How strongly can electrons and light ions of charge 2 bind?

Electrons of charge −1 and principal masses 1, 1 and 5 neutralize ions of charge 2 and principal masses 2, 2 and 6, in three dimensions, with Coulomb forces, in Hartree units. Both are fermions, whose numbers of flavours (spins and valleys, electrons first) are (6, 8), (8, 4), (12, 1), (12, 4) or (12, 8). We bound e, the least energy per ion over all numbers of particles.

The ratios of lower to upper bounds come from the printed numbers, and are rounded up.

Freeze one species, and let the other, with ν flavours and density ρ, move among them. By the Lieb–Thirring inequality its kinetic energy is at least K∫ρ^(5/3), with K = 0.3(6π²/(1.456ν))^(2/3)/m, where the geometric mean mass m is 1.71 for electrons and 2.885 for ions. Each step is rounded to the safe side.

Baxter's inequality bounds the whole Coulomb energy by −pΣ1/Dᵢ, Dᵢ being a moving particle's distance to the nearest frozen one, and p = 5 for electrons or 8 for ions. Add and subtract μ for each moving particle. Minimizing over ρ, the well (p/r − μ)₊ around each frozen particle costs at most w/√μ, with w = (π²/2)(0.6/K)^(3/2)p³. So e ≥ −2μ − w/√μ for electrons, and −μ − 2w/√μ for ions.

Flavours | (6, 8) | (8, 4) | (12, 1) | (12, 4) | (12, 8)
electrons move: K | 0.6283 | 0.5187 | 0.3958 | 0.3958 | 0.3958
w | 575.7 | 767.5 | 1152 | 1152 | 1152
best μ | 27.5 | 33.3 | 43.6 | 43.6 | 43.6
e ≥ | −165 | −200 | −262 | −262 | −262
ions move: K | 0.3074 | 0.4880 | 1.229 | 0.4880 | 0.3074
w | 6890 | 3445 | 861.9 | 3445 | 6890
best μ | 362 | 228 | 90.6 | 228 | 362
e ≥ | −1087 | −685 | −272 | −685 | −1087

Thomas–Fermi theory keeps the screening. By Teller's theorem its molecules lie above their separate atoms. For an atom of charge z, any screened potential zχ(br)/r with χ(0) = 1 gives E ≥ −1.6π(0.6/K)^(3/2)z^(5/2)I/√b − z²bJ/2, with I = ∫χ^(5/2)dy/√y and J = ∫χ′²dy. The best b turns that into −cz^(7/3)/K.

χ(y) | I, a Beta function | J | c ≤
(1 − y)², cut at 1 | B(1/2, 6) = 0.7388 | 4/3 | 2.376
(1 − y)⁷, cut at 1 | B(1/2, 37/2) = 0.4149 | 49/13 | 2.287
(1 + y)^(−1/2) | B(1/2, 3/4) = 2.396 | 1/8 | 2.365
(1 + y)^(−2) | B(1/2, 9/2) = 0.8590 | 4/5 | 2.216

By the Lieb–Oxford inequality, exchange and correlation gain at most 1.64∫ρ^(4/3). A share x of the kinetic energy caps that at 1.64²/(4xK) for each moving particle (all for unit charge; moving ions have z = 1/2, and 16 times the energy). So e ≥ −a/(1 − x) − s/x, which at best is −(√a + √s)², with the atoms' a = 11.17/K and s = 1.3448/K for electrons, and 14.08/K and 10.7584/K for ions. Finally, split H = (T₁ + θV) + (T₂ + (1 − θ)V) to use both kinetic energies. Bounds −A and −B go with the coupling's square, so e ≥ −θ²A − (1 − θ)²B, or −AB/(A + B) at best.

Flavours | (6, 8) | (8, 4) | (12, 1) | (12, 4) | (12, 8)
electrons move: a | 17.78 | 21.54 | 28.23 | 28.23 | 28.23
s | 2.141 | 2.593 | 3.398 | 3.398 | 3.398
e ≥ | −32.3 | −39.1 | −51.3 | −51.3 | −51.3
ions move: a | 45.81 | 28.86 | 11.46 | 28.86 | 45.81
s | 35.00 | 22.05 | 8.754 | 22.05 | 35.00
e ≥ | −161 | −102 | −40.3 | −102 | −161
electrons' θ, by Teller | 0.83 | 0.72 | 0.44 | 0.67 | 0.76
e ≥, both, by Baxter | −144 | −155 | −134 | −190 | −212
e ≥, both, by Teller | −27.0 | −28.3 | −22.6 | −34.2 | −39.0

From above, distant atoms with two electrons in one spherical 1s orbital and the direction-averaged reduced mass 90/101 give e ≤ −2.537. Fermi seas at ion density n give tn^(2/3) − un^(1/3), or −u²/(4t) at best.

Flavours | (6, 8) | (8, 4) | (12, 1) | (12, 4) | (12, 8)
t, kinetic | 2.958 | 2.743 | 3.195 | 2.242 | 2.010
u, exchange | 3.034 | 3.394 | 4.595 | 3.253 | 2.782
e ≤, seas | −0.777 | −1.04 | −1.65 | −1.17 | −0.962
best lower/best upper | 10.7 | 11.2 | 8.91 | 13.5 | 15.4

So the matter is stable, and its binding is known to within a factor that runs from 8.91 to 15.4.